Casimir bounds for Fe₄Mn₃ as a ring of 6 with one edge capped

Sites 1, 2, 3, 6 are Fe³⁺ (s = 5/2); sites 4, 5, 7 are Mn²⁺ (s = 5/2). H = Σ J Sᵢ·Sⱼ over 8 bonds (model values, cm⁻¹):
J = 10 on 1–2, 1–6, 1–7, 2–3, 2–7, 3–4, 5–6
J = 4 on 4–5
Bound E₀, the lowest of its 279,936 energies, by splitting H into solvable pieces.

Bounds are rounded outwards (lower ones down, upper ones up). Gaps, the slack and its shares come from the printed numbers.

If H is a sum of pieces, E₀ is at least the sum of their lowest eigenvalues. S(A) sums the spins on the sites A, so S(A)² = Σ s(s+1) + 2Σ Sᵢ·Sⱼ. Two such spins of sizes a and b, coupled to c (written a ⊗ b → c), have S(A)·S(B) = [c(c+1) − a(a+1) − b(b+1)]/2. Images are under (1 2)(3 6)(4 5).

Minimizing each bond, E₀ ≥ −7×10×(5/2)×(5/2 + 1) − 4×(5/2)×(5/2 + 1) = −647.5. That would need S₁·S(2,6,7) = −3×8.75 = −26.25, below its minimum −21.25.

A star is a site with some of its neighbours. A linear program shares the couplings among stars:
  5 S₁·S(2,6,7) ≥ −5×(5/2)×(15/2 + 1) = −106.25; likewise S₂·S(1,3,7)
  5 S₃·S(2,4) ≥ −5×(5/2)×(5 + 1) = −75; likewise S₆·S(1,5)
  2 S₄·S(3,5) ≥ −2×(5/2)×(5 + 1) = −30; likewise S₅·S(4,6)
  5 S₇·S(1,2) ≥ −5×(5/2)×(5 + 1) = −75
  3 S₃·S₄ ≥ −3×(5/2)×(5/2 + 1) = −26.25; likewise S₅·S₆
Pairs in several pieces get their full J: 2×5 = 10 on 1–2, 1–6, 1–7; 5 + 3 + 2 = 10 on 3–4; 2×2 = 4 on 4–5 (and pairs equivalent by symmetry). So E₀ ≥ −2×106.25 − 2×75 − 2×30 − 75 − 2×26.25 = −550. No weights do better: ⟨Sᵢ·Sⱼ⟩ = −7.5 on 1–2, 1–7, 2–7; −6.25 on 1–6, 2–3, 4–5; −8.75 on 3–4, 5–6 obeys all such inequalities at this energy. But it makes S(1,2,7)² = 26.25 + 2×(−3×7.5) = −18.75, below its minimum 0.75.

Adding triangles:
  5 S(1,2,7)² ≥ 5×(1/2)×(3/2) = 3.75
  10 S₃·S(2,4) ≥ −10×(5/2)×(5 + 1) = −150; likewise S₆·S(1,5)
  4 S₄·S₅ ≥ −4×(5/2)×(5/2 + 1) = −35
Subtract the squares' s(s+1) terms, 15×8.75 = 131.25. So E₀ ≥ 3.75 − 2×150 − 35 − 131.25 = −462.5.

S(A)², S(B)² and S(A)·S(B) commute, so mixed pieces are solvable too, bonded or not:
  1.8 S₁·S(2,6,7) + 0.4 S(2,6,7)² is least at 5/2 ⊗ 11/2 → 3: 1.8×(−16.25) + 0.4×35.75 = −14.95 [2 images]
  0.2 S(1,3)·S(2,7) + 0.2 S(2,7)² is least at 5 ⊗ 3 → 2: 0.2×(−18) + 0.2×12 = −1.2 [2 images]
  3 S(1,2,7)² ≥ 3×(1/2)×(3/2) = 2.25
  −S₃·S(1,7) + 0.4 S(1,7)² is least at 5/2 ⊗ 3 → 11/2: −7.5 + 0.4×12 = −2.7 [2 images]
  8 S₃·S(2,4) + 0.2 S(2,4)² is least at 5/2 ⊗ 5 → 5/2: 8×(−15) + 0.2×30 = −114 [2 images]
  −0.4 S₄·S(2,6) + 0.1 S(2,6)² is least at 5/2 ⊗ 5 → 15/2: −0.4×12.5 + 0.1×30 = −2 [2 images]
  2 S₄·S(3,5) + 0.2 S(3,5)² is least at 5/2 ⊗ 5 → 5/2: 2×(−15) + 0.2×30 = −24 [2 images]
Pairs in several pieces get their full J: 6 + 2×1.8 + 2×0.2 = 10 on 1–2; 0.8 + 0.2 − 1 = 0 on 1–3, 3–7; 0.4 − 0.4 = 0 on 1–5, 3–5; 8 + 1.8 + 0.2 = 10 on 1–6; 6 + 1.8 + 2×0.8 + 0.4 + 0.2 = 10 on 1–7; 8 + 2 = 10 on 3–4; 2×2 = 4 on 4–5 (and pairs equivalent by symmetry). Subtract the squares' s(s+1) terms, 15.8×8.75 = 138.25. So E₀ ≥ −2×14.95 − 2×1.2 + 2.25 − 2×2.7 − 2×114 − 2×2 − 2×24 − 138.25 = −453.7.

Any state's mean energy bounds E₀ from above. A collinear state with 2, 4, 6 down frustrates 1–7 and gives −6×62.5 − 25 + 62.5 = −337.5. In a coupled state Sᵢ acts as gᵢS(A) (projection theorem), with g = 1 at first. Joining A to B adds the energy K times the product S(A)·S(B), where K = Σ J gᵢgⱼ over the bonds between them:
  Align S(1,5) to 5: g = 1/2.
  Align S(2,4) to 5: g = 1/2.
  S(1,5) with S₆, 5 ⊗ 5/2 → 5/2: product (8.75 − 30 − 8.75)/2 = −15, K = 2×10×(1/2) = 10, energy −150; g scales by (30 − 15)/8.75 = 12/7 and −5/7.
  S(2,4) with S₃, 5 ⊗ 5/2 → 5/2: product (8.75 − 30 − 8.75)/2 = −15, K = 2×10×(1/2) = 10, energy −150; g scales by (30 − 15)/8.75 = 12/7 and −5/7.
  S(1,5,6) with S(2,3,4), 5/2 ⊗ 5/2 → 2: product (6 − 8.75 − 8.75)/2 = −5.75, K = 10×(6/7)×(6/7) + 4×(6/7)×(6/7) = 72/7, energy −414/7; g scales by 1/2 and 1/2.
  S(1…6) with S₇, 2 ⊗ 5/2 → 1/2: product (0.75 − 6 − 8.75)/2 = −7, K = 2×10×(3/7) = 60/7, energy −60.
So E₀ ≤ −2×150 − 414/7 − 60 = −2934/7, with S = 1/2.

method | certified E₀ | relative gap to −432.40
8 bonds | ≥ −647.50 | 50%
+ 13 stars | ≥ −550.00 | 27%
+ 1 triangle | ≥ −462.50 | 7.0%
13 pieces as above | ≥ −453.70 | 4.9%
best mixed pieces found (<0.1 s) | ≥ −453.37 | 4.8%
SDP, ⟨O†O⟩ ≥ 0 for O linear in the spins (12 moments, <0.1 s) | ≥ −510.11 | 18%
SDP, O quadratic (135 moments, <0.1 s) | ≥ −434.72 | 0.54%
collinear | ≤ −337.50 | 22%
coupled | ≤ −419.14 | 3.1%
matrix-product state (53 multiplets kept, S = 1/2, 0.6 s) | ≤ −432.40 | 0

Uncertified ⟨Sᵢ·Sⱼ⟩, averaged over images, in the matrix-product state (coupled state in brackets): −3.60 (−4.22) on 1–2, −6.99 (−7.50) on 1–6, −3.99 (−3.00) on 1–7, −7.62 (−7.50) on 3–4, −6.09 (−4.22) on 4–5. The last split's slack, −432.4 + 453.7 = 21.3, divides among its pieces by how far their means in that state (from unrounded correlations) exceed their minima:
piece | mean | minimum | share with images
3 S(1,2,7)² | 9.3 | 2.25 | 33%
8 S₃·S(2,4) + 0.2 S(2,4)² | −111.1 | −114 | 27%
2 S₄·S(3,5) + 0.2 S(3,5)² | −22.0 | −24 | 19%
−S₃·S(1,7) + 0.4 S(1,7)² | −1.96 | −2.7 | 7%
1.8 S₁·S(2,6,7) + 0.4 S(2,6,7)² | −14.32 | −14.95 | 6%
0.2 S(1,3)·S(2,7) + 0.2 S(2,7)² | −0.60 | −1.2 | 6%
−0.4 S₄·S(2,6) + 0.1 S(2,6)² | −1.73 | −2 | 3%
Rounding makes the shares total 101%.